Bose–Hubbard model on the striped square lattice at filling 1

Each site of the infinite striped square lattice (rows of A sites alternate with rows of B sites) holds any number of bosons, n = b†b. An A site (1/2 of all) has 2 AA bonds and 2 AB bonds, and a B site has 2 AB bonds and 2 BB bonds.
H = −Σ_AA K_ij − Σ_AB K_ij − ½ Σ_BB K_ij + Σ u_i, with K_ij = b_i†b_j + h.c. and u = 3n(n − 1), to which B sites add n.
Bound e, the lowest energy per site at mean density ⟨n⟩ = 1.

Bounds and percentage ranges are rounded outwards (lower ends down, upper ends up). Gaps and other percentages come from the printed numbers.

Anderson's bound writes H as a sum of overlapping cluster Hamiltonians h, each at least its lowest level. A chemical potential handles the density: replacing u by v = u − n shifts e by −1. Each h conserves N = Σ n, so small N can be diagonalized (levels at or near the minimum are rounded down, to certified floors). For the tail of large N, h is bounded by a sum of one-site floors, since ±K_ij ≤ n_i + n_j.
An AA bond has h = −K₁₂ + ¼(v₁ + v₂). On |1, 1⟩, |2, 0⟩ (symmetrized) it is [−1/2, −2; −2, 1]. For N = 0…4 the lowest levels are 0, −1.25, −1.8861, −1.791, −0.977. For whole n the floor is 0.75n² − 2n ≥ 2n − 5.25 on each end, so h ≥ 2N − 10.5, which is at least −0.5 from N = 5 on.
An AB bond, from A to B, has h = −K₁₂ + ¼v₁ + (1/3)v₂. On |0, 2⟩, |1, 1⟩, |2, 0⟩ it is [2, −√2, 0; −√2, −1/4, −√2; 0, −√2, 1]. For N = 0…3 the lowest levels are 0, −1.133, −1.5827, −1.192. For whole n the floor is 0.75n² − 2n ≥ n − 3 on A and n² − 2n ≥ n − 2 on B, so h ≥ N − 5, which is at least −1 from N = 4 on.
A BB bond has h = −½K₁₂ + (1/6)(v₁ + v₂). On |1, 1⟩, |2, 0⟩ (symmetrized) it is [0, −1; −1, 1]. For N = 0…2 the lowest levels are 0, −0.5, −0.6181. For whole n the floor is 0.5n² − n ≥ 0.6n − 1.2 on each end, so h ≥ 0.6N − 2.4, which is at least −0.6 from N = 3 on.
So e ≥ 1 + 1/2 × (−1.8861) − 1.5827 + 1/2 × (−0.6181) ≥ −1.835.

For the star of bonds around an A site, let h be 0.67u − 1.05n at the centre, plus the mean of 0.2u − 0.22n − K over its 2 AA neighbours, plus the mean of 0.41u − 0.55n − 1.32K over its 2 AB neighbours. For N = 0…10 the lowest levels are 0, −1.834, −2.721, −3.33, −3.733, −3.944, −3.9513, −3.757, −3.366, −2.778, −1.997. For whole n the floor is 2.01n² − 5.38n ≥ 0.6n − 3.97 on the centre, 0.3n² − 0.91n ≥ 0.6n − 1.83 on each of 2 tips and 0.615n² − 1.345n ≥ 0.6n − 1.43 on each of 2 tips, so h ≥ 0.6N − 10.49, which is at least −3.89 from N = 11 on.
For the star of bonds around a B site, let h be 0.46u − 0.66n at the centre, plus the mean of 0.13u + 0.03n − 0.68K over its 2 AB neighbours, plus the mean of 0.13u − 0.03n − 0.5K over its 2 BB neighbours. For N = 0…7 the lowest levels are 0, −0.694, −1.006, −1.192, −1.2805, −1.275, −1.17, −0.965, and none is below −0.665 from there to N = 10. For whole n the floor is 1.38n² − 2.76n ≥ 0.6n − 1.98 on the centre, 0.195n² − 0.52n ≥ 0.6n − 1.605 on each of 2 tips and 0.195n² − 0.395n ≥ 0.6n − 1.23 on each of 2 tips, so h ≥ 0.6N − 7.65, which is at least −1.05 from N = 11 on.
The stars add up to H with u replaced by u − 1.24n, so e ≥ 1.24 + 1/2 × (−3.9513) + 1/2 × (−1.2805) ≥ −1.376.

Trial states bound e from above. The best Gutzwiller product of one-site states that was found has probabilities P(0), P(1), … ≈ 0.170, 0.565, 0.238, 0.026, 0.001, <0.001, … with |⟨b⟩| = 0.98 on A, and 0.272, 0.587, 0.133, 0.008, <0.001, … with |⟨b⟩| = 0.85 on B. From its unrounded amplitudes, on-site energy 1.875 and hopping −2.976 give e ≤ −1.101. Products of clusters of 2 sites, holding 1/2 of the AB bonds, give −1.123. Those of 4 sites, holding 1/2 of the AA bonds, 1/2 of the AB bonds and 1/2 of the BB bonds, give −1.140.

In the table, a cluster's bonds first have equal weights within a class, each with its share of its ends. Then each u, n and bond gets its own weight. The chemical potential is optimized for every entry. Sectors up to the listed N are certified one by one, on symmetric states, which hold the lowest level by Perron–Frobenius. Gaps from the reweighted bounds to −1.140 are relative to T = 2.98, the size of the hopping energy in the cluster product.
clusters | sites | N ≤ | states in the largest sector | e ≥ (equal) | e ≥ (reweighted) | gap | seconds
bonds | 2, 2, 2 | 24 | 25 | −1.832 | −1.813 | 23% | 0.4
4-rings | 4 | 10 | 146 | −1.484 | −1.484 | 12% | 0.1
stars | 5, 5 | 13 | 756 | −1.387 | −1.371 | 7.8% | 1
two 4-rings on one bond | 6, 6, 6 | 15 | 7872 | −1.375 | −1.351 | 7.1% | 4

For the two 4-rings on one bond, leaving the weights of n, of u or of the bonds unoptimized gives −1.359, −1.367 or −1.368. With all weights free, also making equivalent sites agree on every P(n) up to n = 4 adds nothing visible. Thus −1.351 ≤ e ≤ −1.140, and the Gutzwiller bound is too high by 1.3% to 8.4% of T.

With the hopping scaled by s, using reweighted stars:
s | e ≥ | Gutzwiller e ≤ | its largest |⟨b⟩|
1/4 | 0.402 | 0.500 | 0
1/2 | 0.009 | 0.220 | 0.81
3/4 | −0.629 | −0.387 | 0.93
5/4 | −2.160 | −1.865 | 1.00
3/2 | −2.975 | −2.660 | 1.02
2 | −4.650 | −4.303 | 1.04
As e is concave in s, the true hopping energy at s = 1 is at least (−4.65 + 1.14)/1 = −3.51 and at most (−1.14 − 0.009)/0.5 = −2.298.